# Bounds from the two-particle reduced Hamiltonian: 6 electrons in 5 orbitals of morpholine

Morpholine (C₄H₉NO, SMILES C1COCCN1, with its heavy atoms numbered from the left). Bond lengths in Å: C5–N 1.45; C5–H14 1.09. We keep 6 electrons in 5 localized RHF/6-31G* orbitals, and freeze the other 42. Filled in the mean field: 1 = σ(C5–N), 2 = σ(C5–H14), 3 = sp(N). Empty: 4 = σ*(C5–H14), 5 = σ*(C5–N). Only the repulsion integrals that round to at least 20 millihartree in size are kept, and the mean field of the others is included in h.

H = Σ h_pq E_pq + ½ Σ (pq|rs) (E_pq E_rs − δ_qr E_ps), where E_pq = a†_p↑ a_q↑ + a†_p↓ a_q↓. It is defined by these rounded integrals, in units of 5 millihartree, with h_pq = h_qp and (pq|rs) = (qp|rs) = (rs|pq). Any others are zero.
h11 = −674, h22 = −539, h33 = −544, h44 = −365, h55 = −470, h12 = −19, h13 = −26, h14 = −10, h15 = 25, h23 = −4, h24 = −50, h25 = −22, h35 = 20, h45 = 2
(11|11) = 151, (11|22) = 79, (11|33) = 104, (11|44) = 82, (11|55) = 134, (22|22) = 139, (22|33) = 53, (22|44) = 128, (22|55) = 86, (33|33) = 142, (33|44) = 53, (33|55) = 100, (44|44) = 128, (44|55) = 88, (55|55) = 132
(13|13) = 7, (15|15) = 33, (24|24) = 31, (25|25) = 4, (35|35) = 6, (45|45) = 5
(11|15) = −10, (11|24) = 18, (11|25) = 7, (11|35) = −6, (22|14) = 5, (22|15) = 18, (22|35) = −4, (33|13) = 7, (33|15) = −27, (33|24) = 7, (33|25) = 4, (44|15) = 19, (44|35) = −4, (55|15) = −4, (55|24) = 21, (55|25) = 5, (55|35) = −5
(13|35) = −5, (15|24) = 8, (25|45) = 4

Proved bounds are rounded outwards, and the gaps between them come from the printed numbers. Means, estimates and other approximate numbers below are rounded one at a time, so a list of them can miss its exact total in the last digit, and one that shows as zero may just be small. The bounds and gains that are used to compare choices come from unrounded coefficients, so a proof with rounded ones can differ from them. Choices that are combined are tuned again together, so their gains do not simply add.

The aim is to bound the lowest energy E of 6 electrons from below, with a proof that diagonalizes only a two-particle matrix.

## A trial state

H is small enough to diagonalize numerically, so we use the ground state and its energy to choose a short trial state, allowing up to nine configurations and 36 determinants in all. For an upper bound, mix these configurations, where |↑↑2↓↓⟩ means a†_1↑ a†_2↑ a†_3↑ a†_3↓ a†_4↓ a†_5↓ acting on the vacuum, and so on:
φ1 = |22200⟩
φ2 = |02202⟩
φ3 = |20220⟩
φ4 = |↑↑2↓↓⟩ − |↑↓2↑↓⟩ − |↓↑2↓↑⟩ + |↓↓2↑↑⟩
The determinant |22200⟩ has the energy −2·674 − 2·539 − 2·544 + 151 + 139 + 142 + 4·79 + 4·104 + 4·53 − 2·7 = −2152. By the Slater–Condon rules, the lower triangle of ⟨φi|H + 2152|φj⟩ is
φ1: 0
φ2: 33, 395
φ3: 31, 0, 349
φ4: 32, 32, 32, 1686
Take ψ = 50 φ1 − 4 φ2 − 4 φ3 − φ4. Then ⟨ψ|H + 2152|ψ⟩ = −14698 and ⟨ψ|ψ⟩ = 2536, so E ≤ −2152 − 14698/2536 ≤ −2157.79.

## Putting every pair in the lowest pair state

Each of N particles belongs to N − 1 pairs, so H is the sum over all pairs of M/(N − 1), where M = h(1) + h(2) + (N − 1) v(1, 2) is Coleman's reduced Hamiltonian for two particles, and v is the repulsion. If M's lowest eigenvalue is m, then M − m is a sum of projectors on pair states, each of which contributes the square of an operator that removes a pair. There are N(N − 1)/2 pairs, so E ≥ N m/2.

Write s12 for the singlet pair state of orbitals 1 and 2, t12 for their triplets, and so on. The diagonal of M is 2 h_pp + (N − 1)(pp|pp) for s_pp, and h_pp + h_qq + (N − 1)((pp|qq) ± (pq|pq)) for s_pq and t_pq. All eigenvalues below include the off-diagonal elements too, and were bounded in exact arithmetic.

With N = 6 electrons, the diagonal is
s11 −593, s12 −818, s13 −663, s14 −629, s15 −309, s22 −383, s23 −818, s24 −109, s25 −559, s33 −378, s34 −644, s35 −484, s44 −90, s45 −370, s55 −280
t12 −818, t13 −733, t14 −629, t15 −639, t23 −818, t24 −419, t25 −599, t34 −644, t35 −544, t45 −420
Its lowest singlet and triplet eigenvalues are at least −878.83 and −879.63, so E ≥ −3·879.63 = −2638.89.

The same can be done with the 4 holes. The completely filled state has the energy −1036. Holes repel each other as electrons do, and their one-particle matrix is minus the Fock matrix of that state, h′_pq = −h_pq − Σ_r (2 (pq|rr) − (pr|rq)):
h′11 = −235, h′22 = −257, h′33 = −205, h′44 = −429, h′55 = −430, h′12 = 19, h′13 = 19, h′15 = −36, h′23 = 4, h′24 = −38, h′25 = −5, h′35 = 13, h′45 = −2

With N = 4 holes, the diagonal is
s11 −17, s12 −255, s13 −107, s14 −418, s15 −164, s22 −97, s23 −303, s24 −209, s25 −417, s33 16, s34 −475, s35 −317, s44 −474, s45 −580, s55 −464
t12 −255, t13 −149, t14 −418, t15 −362, t23 −303, t24 −395, t25 −441, t34 −475, t35 −353, t45 −610
Its lowest singlet and triplet eigenvalues are at least −591.04 and −614.34, so E ≥ −1036 − 2·614.34 = −2264.68.

Holes do better, so go on with holes. The bound is still about 106.9 below the upper bound.

## Limits on how the pairs can be distributed

From now on let s12 and t12 also stand for the mean numbers of hole pairs in those states, and n1 for the mean number of holes in orbital 1. Counting pairs gives 3 n1 = 2 s11 + Σ_q (s1q + t1q), over q ≠ 1. The bound lets all 6 pairs sit in one state, which fermions can't do. None of these quantities can be negative:
- 3 − Σ s, summed over all singlet states, which is half the excess of the total spin squared over its least value.
- 1 − n_p + s_pp, 2 − n_p − n_q + 2 s_pq and 6 − 3 n_p − 3 n_q + 2 t_pq, from squaring the operators that add a pair of holes (the D condition).
- n_p − 2 s_pp, n_p + s_pq − t_pq and 3 n_p − 3 s_pq − t_pq, from squaring the operators that flip a spin in p, or move a particle from p to q without or with a spin matrix (the G condition).
Subtracting any positive multiples of them from H only lowers it, and changes only the diagonal of M and a constant. Subtracting x s_pq or x t_pq lowers that element by 3x, and subtracting x n_p lowers each element by x for each of its particles in p.

Optimizing all 71 quantities together shows that they could raise the bound to about −2189.48 (computed, not proved), and we look for a short proof that comes close to that. We add a few quantities at a time, and stop when the rest would close little of the gap to the upper bound.

## Round 1

The bound so far would be reached by about these numbers of pairs, after sharing out any under 0.1 among the rest:
t45 = 6
They imply n ≈ (0.00, 0.00, 0.00, 2.00, 2.00), against (0.01, 0.01, 0.00, 1.99, 1.99) in ψ. By itself a quantity can help only if it is negative for these numbers, and it can be used most heavily if it is nearly zero in ψ. Each table has a selection of the quantities not yet subtracted. Of those that are clearly negative, it has up to seven that are most negative compared with their effect on M, and any with Σ s. Of those that are clearly positive, it has the one that is smallest in ψ. The last column is what each quantity would add alone, with the best multiples (computed, not proved).

| quantity | for these numbers | in ψ | gain |
| --- | --- | --- | --- |
| 3 − Σ s | 3.00 | 0.00 | 0.0 |
| 1 − n4 + s44 | −1.00 | 0.01 | 56.0 |
| 1 − n5 + s55 | −1.00 | 0.01 | 57.5 |
| 2 − n4 − n5 + 2 s45 | −2.00 | 0.00 | 8.0 |
| n4 + s45 − t45 | −4.00 | 0.01 | 15.8 |
| n5 + s45 − t45 | −4.00 | 0.01 | 15.8 |

Optimizing these together, and leaving out those that add little, leads us to subtract
28.9(1 − n4 + s44) + 33.5(1 − n5 + s55) + 3.6(n4 + s45 − t45)

This leaves the constant 62.4 to pay, and the diagonal of M becomes
s11 −17, s12 −255, s13 −107, s14 −392.7, s15 −130.5, s22 −97, s23 −303, s24 −183.7, s25 −383.5, s33 16, s34 −449.7, s35 −283.5, s44 −510.1, s45 −532, s55 −497.5
t12 −255, t13 −149, t14 −392.7, t15 −328.5, t23 −303, t24 −369.7, t25 −407.5, t34 −449.7, t35 −319.5, t45 −540.4
Its lowest singlet and triplet eigenvalues are at least −545.77 and −545.74, so E ≥ −1036 − 2·545.77 − 62.4 = −2189.94.

## Where the slack is

As we saw, all the quantities together give about −2189.48. They only change the diagonal of M. The full D, Q and G conditions, whose squares also mix different orbitals, would give about −2158.16 with the same limit on the spin (both computed, not proved).

The lower bound is at most 32.15 below the upper bound. Evaluating each nonnegative part in ψ shows where that slack lies.

| part | slack |
| --- | --- |
| 28.9(1 − n4 + s44) | 0.18 |
| 33.5(1 − n5 + s55) | 0.21 |
| 3.6(n4 + s45 − t45) | 0.05 |
| the pairs above the lowest eigenvalue of M | 31.70 |
| rounding of the total and of the rows above | 0.01 |

## Result

So −2189.94 ≤ E ≤ −2157.79 is proved for this Hamiltonian. The window is 32.15 wide (about 161 millihartree). Diagonalizing in floating point gives E ≈ −2158.07, which isn't part of the proof.

# The same method for 6 electrons in 5 orbitals of morpholine with its C5–H14 bond stretched to 1.75 Å

Morpholine (C₄H₉NO, SMILES C1COCCN1, with its heavy atoms numbered from the left), with its C5–H14 bond stretched from 1.09 to 1.75 Å. Bond lengths in Å: C5–N 1.45. We keep 6 electrons in 5 localized RHF/6-31G* orbitals, and freeze the other 42. Filled in the mean field: 1 = σ(C5–N), 2 = σ(C5–H14), 3 = sp(N). Empty: 4 = σ*(C5–H14), 5 = σ*(C5–N). Only the repulsion integrals that round to at least 20 millihartree in size are kept, and the mean field of the others is included in h.

H = Σ h_pq E_pq + ½ Σ (pq|rs) (E_pq E_rs − δ_qr E_ps), where E_pq = a†_p↑ a_q↑ + a†_p↓ a_q↓. It is defined by these rounded integrals, in units of 5 millihartree, with h_pq = h_qp and (pq|rs) = (qp|rs) = (rs|pq). Any others are zero.
h11 = −654, h22 = −419, h33 = −534, h44 = −380, h55 = −448, h12 = −11, h13 = −26, h14 = −9, h15 = 34, h23 = −5, h24 = −64, h25 = −19, h34 = 7, h35 = 13, h45 = −2
(11|11) = 152, (11|22) = 67, (11|33) = 104, (11|44) = 77, (11|55) = 135, (22|22) = 101, (22|33) = 48, (22|44) = 100, (22|55) = 70, (33|33) = 142, (33|44) = 52, (33|55) = 101, (44|44) = 108, (44|55) = 81, (55|55) = 132
(13|13) = 7, (15|15) = 34, (24|24) = 32, (35|35) = 6, (45|45) = 5
(11|15) = −9, (11|24) = 22, (11|25) = 5, (11|35) = −6, (22|14) = 4, (22|15) = 12, (33|13) = 7, (33|15) = −27, (33|24) = 10, (33|25) = 4, (33|34) = −7, (44|15) = 16, (55|15) = −4, (55|24) = 25, (55|25) = 4, (55|35) = −5
(13|35) = −5, (15|24) = 8

The aim is to bound the lowest energy E of 6 electrons from below, with a proof that diagonalizes only a two-particle matrix.

## A trial state

H is small enough to diagonalize numerically, so we use the ground state and its energy to choose a short trial state, allowing up to nine configurations and 36 determinants in all. For an upper bound, mix these configurations, where |↑↑2↓↓⟩ means a†_1↑ a†_2↑ a†_3↑ a†_3↓ a†_4↓ a†_5↓ acting on the vacuum, and so on:
φ1 = |22200⟩
φ2 = |20220⟩
φ3 = |02202⟩
φ4 = |↑↑2↓↓⟩ − |↑↓2↑↓⟩ − |↓↑2↓↑⟩ + |↓↓2↑↑⟩
φ5 = |00222⟩
The determinant |22200⟩ has the energy −2·654 − 2·419 − 2·534 + 152 + 101 + 142 + 4·67 + 4·104 + 4·48 − 2·7 = −1957. By the Slater–Condon rules, the lower triangle of ⟨φi|H + 1957|φj⟩ is
φ1: 0
φ2: 32, 141
φ3: 34, 0, 394
φ4: 32, 32, 32, 1282
φ5: 0, 34, 32, 32, 529
Take ψ = 50 φ1 − 11 φ2 − 4 φ3 − φ4 + φ5. Then ⟨ψ|H + 1957|ψ⟩ = −26932 and ⟨ψ|ψ⟩ = 2642, so E ≤ −1957 − 26932/2642 ≤ −1967.19.

## Putting every pair in the lowest pair state

All eigenvalues below include the off-diagonal elements too, and were bounded in exact arithmetic.

With N = 6 electrons, the diagonal is
s11 −548, s12 −738, s13 −633, s14 −649, s15 −257, s22 −333, s23 −713, s24 −139, s25 −517, s33 −358, s34 −654, s35 −447, s44 −220, s45 −398, s55 −236
t12 −738, t13 −703, t14 −649, t15 −597, t23 −713, t24 −459, t25 −517, t34 −654, t35 −507, t45 −448
Its lowest singlet and triplet eigenvalues are at least −792.25 and −790.46, so E ≥ −3·792.25 = −2376.75.

The same can be done with the 4 holes. The completely filled state has the energy −1063. Holes repel each other as electrons do, and their one-particle matrix is minus the Fock matrix of that state, h′_pq = −h_pq − Σ_r (2 (pq|rr) − (pr|rq)):
h′11 = −223, h′22 = −220, h′33 = −205, h′44 = −311, h′55 = −413, h′12 = 11, h′13 = 19, h′14 = 1, h′15 = −28, h′23 = 5, h′24 = −50, h′25 = −3, h′35 = 4, h′45 = 2

With N = 4 holes, the diagonal is
s11 10, s12 −242, s13 −95, s14 −303, s15 −129, s22 −137, s23 −281, s24 −135, s25 −423, s33 16, s34 −360, s35 −297, s44 −298, s45 −466, s55 −430
t12 −242, t13 −137, t14 −303, t15 −333, t23 −281, t24 −327, t25 −423, t34 −360, t35 −333, t45 −496
Its lowest singlet and triplet eigenvalues are at least −480.07 and −506.12, so E ≥ −1063 − 2·506.12 = −2075.24.

Holes do better, so go on with holes. The bound is still about 108.1 below the upper bound.

## Limits on how the pairs can be distributed

From now on let s12 and t12 also stand for the mean numbers of hole pairs in those states, and n1 for the mean number of holes in orbital 1. Counting pairs gives 3 n1 = 2 s11 + Σ_q (s1q + t1q), over q ≠ 1. None of these quantities can be negative:
- 3 − Σ s, summed over all singlet states, which is half the excess of the total spin squared over its least value.
- 1 − n_p + s_pp, 2 − n_p − n_q + 2 s_pq and 6 − 3 n_p − 3 n_q + 2 t_pq, from squaring the operators that add a pair of holes (the D condition).
- n_p − 2 s_pp, n_p + s_pq − t_pq and 3 n_p − 3 s_pq − t_pq, from squaring the operators that flip a spin in p, or move a particle from p to q without or with a spin matrix (the G condition).
Subtracting x s_pq or x t_pq lowers that element by 3x, and subtracting x n_p lowers each element by x for each of its particles in p.

Optimizing all 71 quantities together shows that they could raise the bound to about −2009.65 (computed, not proved), and we look for a short proof that comes close to that.

## Round 1

The bound so far would be reached by about these numbers of pairs, after sharing out any under 0.1 among the rest:
t25 = 0.43, t45 = 5.57
They imply n ≈ (0.00, 0.14, 0.00, 1.86, 2.00), against (0.01, 0.09, 0.00, 1.91, 1.99) in ψ. The last column is what each quantity would add alone, with the best multiples (computed, not proved).

| quantity | for these numbers | in ψ | gain |
| --- | --- | --- | --- |
| 3 − Σ s | 3.00 | 0.00 | 0.0 |
| 1 − n4 + s44 | −0.86 | 0.05 | 32.4 |
| 1 − n5 + s55 | −1.00 | 0.01 | 21.9 |
| 2 − n2 − n5 + 2 s25 | −0.14 | 0.01 | 1.4 |
| n2 + s25 − t25 | −0.29 | 0.00 | 3.0 |
| 2 − n4 − n5 + 2 s45 | −1.86 | 0.00 | 9.1 |
| n4 + s45 − t45 | −3.71 | 0.01 | 18.1 |
| n5 + s45 − t45 | −3.57 | 0.09 | 17.1 |

Optimizing these together, and leaving out those that add little, leads us to subtract
3.7(3 − Σ s) + 41.9(1 − n4 + s44) + 6.7(n4 + s45 − t45)

This leaves the constant 53 to pay, and the diagonal of M becomes
s11 21.1, s12 −230.9, s13 −83.9, s14 −256.7, s15 −117.9, s22 −125.9, s23 −269.9, s24 −88.7, s25 −411.9, s33 27.1, s34 −313.7, s35 −285.9, s44 −342.2, s45 −439.8, s55 −418.9
t12 −242, t13 −137, t14 −267.8, t15 −333, t23 −281, t24 −291.8, t25 −423, t34 −324.8, t35 −333, t45 −440.7
Its lowest singlet and triplet eigenvalues are at least −459.8 and −459.8, so E ≥ −1063 − 2·459.8 − 53 = −2035.6.

## Round 2

The bound so far would be reached by about these numbers of pairs, after sharing out any under 0.1 among the rest:
s25 = 0.74, s45 = 1.03, s55 = 1.17, t25 = 0.96, t45 = 2.1
They imply n ≈ (0.00, 0.57, 0.00, 1.04, 2.39).

| quantity | for these numbers | in ψ | gain |
| --- | --- | --- | --- |
| 1 − n5 + s55 | −0.22 | 0.01 | 1.0 |
| 2 − n1 − n5 + 2 s15 | −0.39 | 0.00 | 6.2 |
| 6 − 3 n1 − 3 n5 + 2 t15 | −1.17 | 0.00 | 7.8 |
| 6 − 3 n2 − 3 n4 + 2 t24 | 1.17 | 0.00 | 0.0 |
| 6 − 3 n2 − 3 n5 + 2 t25 | −0.95 | 0.04 | 2.1 |
| 3 n2 − 3 s25 − t25 | −1.48 | 0.00 | 7.6 |
| 6 − 3 n3 − 3 n5 + 2 t35 | −1.17 | 0.04 | 7.3 |
| 3 n4 − 3 s45 − t45 | −2.06 | 0.04 | 22.4 |

Optimizing these together with the ones subtracted earlier, and leaving out those that add little, leads us to subtract, in all,
34.6(1 − n5 + s55) + 17.9(6 − 3 n1 − 3 n5 + 2 t15) + 8.7(n4 + s45 − t45) + 4.3(3 n4 − 3 s45 − t45)

This leaves the constant 142 to pay, and the diagonal of M becomes
s11 117.4, s12 −188.3, s13 −41.3, s14 −270.9, s15 13, s22 −137, s23 −281, s24 −156.6, s25 −334.7, s33 16, s34 −381.6, s35 −208.7, s44 −341.2, s45 −386.7, s55 −357.2
t12 −188.3, t13 −83.3, t14 −270.9, t15 −298.4, t23 −281, t24 −348.6, t25 −334.7, t34 −381.6, t35 −244.7, t45 −390.3
Its lowest singlet and triplet eigenvalues are at least −402.86 and −402.83, so E ≥ −1063 − 2·402.86 − 142 = −2010.72.

## Where the slack is

As we saw, all the quantities together give about −2009.65. They only change the diagonal of M. The full D, Q and G conditions, whose squares also mix different orbitals, would give about −1967.59 with the same limit on the spin (both computed, not proved).

The lower bound is at most 43.53 below the upper bound.

| part | slack |
| --- | --- |
| 34.6(1 − n5 + s55) | 0.22 |
| 17.9(6 − 3 n1 − 3 n5 + 2 t15) | 0.00 |
| 8.7(n4 + s45 − t45) | 0.11 |
| 4.3(3 n4 − 3 s45 − t45) | 0.17 |
| the pairs above the lowest eigenvalue of M | 43.03 |

## Result

So −2010.72 ≤ E ≤ −1967.19 is proved for this Hamiltonian. The window is 43.53 wide (about 218 millihartree). Diagonalizing in floating point gives E ≈ −1967.49, which isn't part of the proof.

# The same method for 6 electrons in 5 orbitals of morpholine with its C5–H14 bond stretched to 2.50 Å

Morpholine (C₄H₉NO, SMILES C1COCCN1, with its heavy atoms numbered from the left), with its C5–H14 bond stretched from 1.09 to 2.50 Å. Bond lengths in Å: C5–N 1.45. We keep 6 electrons in 5 localized RHF/6-31G* orbitals, and freeze the other 42. Filled in the mean field: 1 = σ(C5–N), 2 = σ(C5–H14), 3 = sp(N). Empty: 4 = σ*(C5–H14), 5 = σ*(C5–N). Only the repulsion integrals that round to at least 20 millihartree in size are kept, and the mean field of the others is included in h.

H = Σ h_pq E_pq + ½ Σ (pq|rs) (E_pq E_rs − δ_qr E_ps), where E_pq = a†_p↑ a_q↑ + a†_p↓ a_q↓. It is defined by these rounded integrals, in units of 5 millihartree, with h_pq = h_qp and (pq|rs) = (qp|rs) = (rs|pq). Any others are zero.
h11 = −637, h22 = −345, h33 = −525, h44 = −368, h55 = −432, h12 = −5, h13 = −25, h15 = 39, h23 = −5, h24 = −68, h25 = −19, h34 = 3, h35 = 13, h45 = −7
(11|11) = 152, (11|22) = 57, (11|33) = 104, (11|44) = 76, (11|55) = 135, (22|22) = 83, (22|33) = 42, (22|44) = 82, (22|55) = 58, (33|33) = 141, (33|44) = 52, (33|55) = 101, (44|44) = 93, (44|55) = 79, (55|55) = 132
(13|13) = 7, (15|15) = 34, (24|24) = 32, (35|35) = 6, (45|45) = 5
(11|15) = −8, (11|24) = 25, (11|25) = 5, (11|35) = −6, (22|15) = 9, (22|24) = −7, (22|34) = 4, (33|13) = 7, (33|15) = −27, (33|24) = 12, (33|25) = 4, (33|34) = −11, (44|15) = 14, (44|24) = 7, (44|34) = 4, (55|15) = −5, (55|24) = 27, (55|25) = 4, (55|35) = −5
(13|35) = −5, (15|24) = 8, (15|34) = 5

The aim is to bound the lowest energy E of 6 electrons from below, with a proof that diagonalizes only a two-particle matrix.

## A trial state

H is small enough to diagonalize numerically, so we use the ground state and its energy to choose a short trial state, allowing up to nine configurations and 36 determinants in all. For an upper bound, mix these configurations, where |2↑2↓0⟩ means a†_1↑ a†_1↓ a†_2↑ a†_3↑ a†_3↓ a†_4↓ acting on the vacuum, and so on:
φ1 = |22200⟩
φ2 = |20220⟩
φ3 = |02202⟩
φ4 = |2↑2↓0⟩ − |2↓2↑0⟩
φ5 = |00222⟩
φ6 = |↑↑2↓↓⟩ − |↑↓2↑↓⟩ − |↓↑2↓↑⟩ + |↓↓2↑↑⟩
φ7 = |↑2↑↓↓⟩ − |↑2↓↑↓⟩ − |↓2↑↓↑⟩ + |↓2↓↑↑⟩
φ8 = |22002⟩
The determinant |22200⟩ has the energy −2·637 − 2·345 − 2·525 + 152 + 83 + 141 + 4·57 + 4·104 + 4·42 − 2·7 = −1840. By the Slater–Condon rules, the lower triangle of ⟨φi|H + 1840|φj⟩ is
φ1: 0
φ2: 32, 80
φ3: 34, 0, 384
φ4: −2, 26, 0, 132
φ5: 0, 34, 32, 0, 462
φ6: 32, 32, 32, 20, 32, 1138
φ7: 20, 0, 20, 0, 0, 20, 1156
φ8: 6, 0, 7, 0, 0, 0, 0, 311
Take ψ = 50 φ1 − 18 φ2 − 4 φ3 + 4 φ4 + 2 φ5 − φ6 − φ7 − φ8. Then ⟨ψ|H + 1840|ψ⟩ = −44499 and ⟨ψ|ψ⟩ = 2885, so E ≤ −1840 − 44499/2885 ≤ −1855.42.

## Putting every pair in the lowest pair state

All eigenvalues below include the off-diagonal elements too, and were bounded in exact arithmetic.

With N = 6 electrons, the diagonal is
s11 −514, s12 −697, s13 −607, s14 −625, s15 −224, s22 −275, s23 −660, s24 −143, s25 −487, s33 −345, s34 −633, s35 −422, s44 −271, s45 −380, s55 −204
t12 −697, t13 −677, t14 −625, t15 −564, t23 −660, t24 −463, t25 −487, t34 −633, t35 −482, t45 −430
Its lowest singlet and triplet eigenvalues are at least −752.49 and −752.31, so E ≥ −3·752.49 = −2257.47.

The same can be done with the 4 holes. The completely filled state has the energy −1037. Holes repel each other as electrons do, and their one-particle matrix is minus the Fock matrix of that state, h′_pq = −h_pq − Σ_r (2 (pq|rr) − (pr|rq)):
h′11 = −218, h′22 = −184, h′33 = −201, h′44 = −266, h′55 = −401, h′12 = 5, h′13 = 18, h′15 = −23, h′23 = 5, h′24 = −60, h′25 = −3, h′34 = −4, h′35 = 4, h′45 = 7

With N = 4 holes, the diagonal is
s11 20, s12 −231, s13 −86, s14 −256, s15 −112, s22 −119, s23 −259, s24 −108, s25 −411, s33 21, s34 −311, s35 −281, s44 −253, s45 −415, s55 −406
t12 −231, t13 −128, t14 −256, t15 −316, t23 −259, t24 −300, t25 −411, t34 −311, t35 −317, t45 −445
Its lowest singlet and triplet eigenvalues are at least −443.62 and −457.71, so E ≥ −1037 − 2·457.71 = −1952.42.

Holes do better, so go on with holes. The bound is still about 97.0 below the upper bound.

## Limits on how the pairs can be distributed

From now on let s12 and t12 also stand for the mean numbers of hole pairs in those states, and n1 for the mean number of holes in orbital 1. Counting pairs gives 3 n1 = 2 s11 + Σ_q (s1q + t1q), over q ≠ 1. None of these quantities can be negative:
- 3 − Σ s, summed over all singlet states, which is half the excess of the total spin squared over its least value.
- 1 − n_p + s_pp, 2 − n_p − n_q + 2 s_pq and 6 − 3 n_p − 3 n_q + 2 t_pq, from squaring the operators that add a pair of holes (the D condition).
- n_p − 2 s_pp, n_p + s_pq − t_pq and 3 n_p − 3 s_pq − t_pq, from squaring the operators that flip a spin in p, or move a particle from p to q without or with a spin matrix (the G condition).
Subtracting x s_pq or x t_pq lowers that element by 3x, and subtracting x n_p lowers each element by x for each of its particles in p.

Optimizing all 71 quantities together shows that they could raise the bound to about −1898.03 (computed, not proved), and we look for a short proof that comes close to that.

## Round 1

The bound so far would be reached by about these numbers of pairs, after sharing out any under 0.1 among the rest:
t25 = 0.92, t45 = 5.08
They imply n ≈ (0.00, 0.31, 0.00, 1.69, 2.00), against (0.02, 0.24, 0.00, 1.76, 1.98) in ψ. The last column is what each quantity would add alone, with the best multiples (computed, not proved).

| quantity | for these numbers | in ψ | gain |
| --- | --- | --- | --- |
| 3 − Σ s | 3.00 | 0.00 | 0.0 |
| 1 − n4 + s44 | −0.69 | 0.11 | 10.1 |
| 1 − n5 + s55 | −1.00 | 0.01 | 8.1 |
| 2 − n2 − n5 + 2 s25 | −0.31 | 0.01 | 1.6 |
| n2 + s25 − t25 | −0.61 | 0.00 | 3.3 |
| 2 − n4 − n5 + 2 s45 | −1.69 | 0.00 | 7.9 |
| n4 + s45 − t45 | −3.39 | 0.01 | 15.6 |
| n5 + s45 − t45 | −3.08 | 0.24 | 12.1 |

Optimizing these together, and leaving out those that add little, leads us to subtract
7.6(1 − n4 + s44) + 0.4(n2 + s25 − t25) + 4.7(n4 + s45 − t45)

This leaves the constant 7.6 to pay, and the diagonal of M becomes
s11 20, s12 −231.4, s13 −86, s14 −253.1, s15 −112, s22 −119.8, s23 −259.4, s24 −105.5, s25 −412.6, s33 21, s34 −308.1, s35 −281, s44 −270, s45 −426.2, s55 −406
t12 −231.4, t13 −128, t14 −253.1, t15 −316, t23 −259.4, t24 −297.5, t25 −410.2, t34 −308.1, t35 −317, t45 −428
Its lowest singlet and triplet eigenvalues are at least −444.19 and −444.18, so E ≥ −1037 − 2·444.19 − 7.6 = −1932.98.

## Round 2

The bound so far would be reached by about these numbers of pairs, after sharing out any under 0.1 among the rest:
s25 = 0.36, s45 = 1.03, s55 = 1.79, t25 = 0.74, t45 = 2.08
They imply n ≈ (0.00, 0.37, 0.00, 1.04, 2.60).

| quantity | for these numbers | in ψ | gain |
| --- | --- | --- | --- |
| 3 − Σ s | −0.18 | 0.00 | 0.2 |
| n5 − 2 s55 | −0.98 | 0.00 | 0.4 |
| 2 − n1 − n5 + 2 s15 | −0.60 | 0.01 | 3.4 |
| 6 − 3 n1 − 3 n5 + 2 t15 | −1.79 | 0.00 | 3.6 |
| 6 − 3 n2 − 3 n4 + 2 t24 | 1.79 | 0.00 | 0.0 |
| 6 − 3 n2 − 3 n5 + 2 t25 | −1.41 | 0.04 | 1.2 |
| 2 − n3 − n5 + 2 s35 | −0.60 | 0.02 | 2.1 |
| 6 − 3 n3 − 3 n5 + 2 t35 | −1.79 | 0.05 | 3.2 |
| 3 n4 − 3 s45 − t45 | −2.06 | 0.04 | 7.7 |

Optimizing these together with the ones subtracted earlier, and leaving out those that add little, leads us to subtract, in all,
7.6(6 − 3 n1 − 3 n5 + 2 t15) + 15.4(n4 + s45 − t45) + 11.9(3 n4 − 3 s45 − t45)

This leaves the constant 45.6 to pay, and the diagonal of M becomes
s11 65.6, s12 −208.2, s13 −63.2, s14 −284.3, s15 −66.4, s22 −119, s23 −259, s24 −159.1, s25 −388.2, s33 21, s34 −362.1, s35 −258.2, s44 −355.2, s45 −382.4, s55 −360.4
t12 −208.2, t13 −105.2, t14 −284.3, t15 −316, t23 −259, t24 −351.1, t25 −388.2, t34 −362.1, t35 −294.2, t45 −391.4
Its lowest singlet and triplet eigenvalues are at least −412.91 and −412.91, so E ≥ −1037 − 2·412.91 − 45.6 = −1908.42.

## Round 3

This round allows every quantity subtracted earlier, including any since left out. With those, the best bound would be reached by about these numbers of pairs, after sharing out any under 0.1 among the rest:
s25 = 1.22, s44 = 0.55, s45 = 0.56, s55 = 0.59, t25 = 1.39, t45 = 1.69
They imply n ≈ (0.00, 0.87, 0.00, 1.12, 2.01).

| quantity | for these numbers | in ψ | gain |
| --- | --- | --- | --- |
| 3 − Σ s | 0.08 | 0.00 | 0.0 |
| 1 − n5 + s55 | −0.42 | 0.01 | 8.7 |
| 3 n2 − 3 s25 − t25 | −2.44 | 0.01 | 9.4 |

Optimizing these together with the ones subtracted earlier, and leaving out those that add little, leads us to subtract, in all,
31.2(1 − n5 + s55) + 20.6(6 − 3 n1 − 3 n5 + 2 t15) + 3.1(3 n2 − 3 s25 − t25) + 7.5(n4 + s45 − t45) + 2.5(3 n4 − 3 s45 − t45)

This leaves the constant 154.8 to pay, and the diagonal of M becomes
s11 143.6, s12 −178.5, s13 −24.2, s14 −209.2, s15 42.8, s22 −137.6, s23 −268.3, s24 −132.3, s25 −299.4, s33 21, s34 −326, s35 −188, s44 −283, s45 −337, s55 −313.6
t12 −178.5, t13 −66.2, t14 −209.2, t15 −284.8, t23 −268.3, t24 −324.3, t25 −318, t34 −326, t35 −224, t45 −337
Its lowest singlet and triplet eigenvalues are at least −353.5 and −353.51, so E ≥ −1037 − 2·353.51 − 154.8 = −1898.82.

## Where the slack is

As we saw, all the quantities together give about −1898.03. They only change the diagonal of M. The full D, Q and G conditions, whose squares also mix different orbitals, would give about −1856.04 with the same limit on the spin (both computed, not proved).

The lower bound is at most 43.40 below the upper bound.

| part | slack |
| --- | --- |
| 31.2(1 − n5 + s55) | 0.23 |
| 20.6(6 − 3 n1 − 3 n5 + 2 t15) | 0.04 |
| 3.1(3 n2 − 3 s25 − t25) | 0.03 |
| 7.5(n4 + s45 − t45) | 0.10 |
| 2.5(3 n4 − 3 s45 − t45) | 0.10 |
| the pairs above the lowest eigenvalue of M | 42.90 |

## Result

So −1898.82 ≤ E ≤ −1855.42 is proved for this Hamiltonian. The window is 43.40 wide (about 217 millihartree). Diagonalizing in floating point gives E ≈ −1855.89, which isn't part of the proof.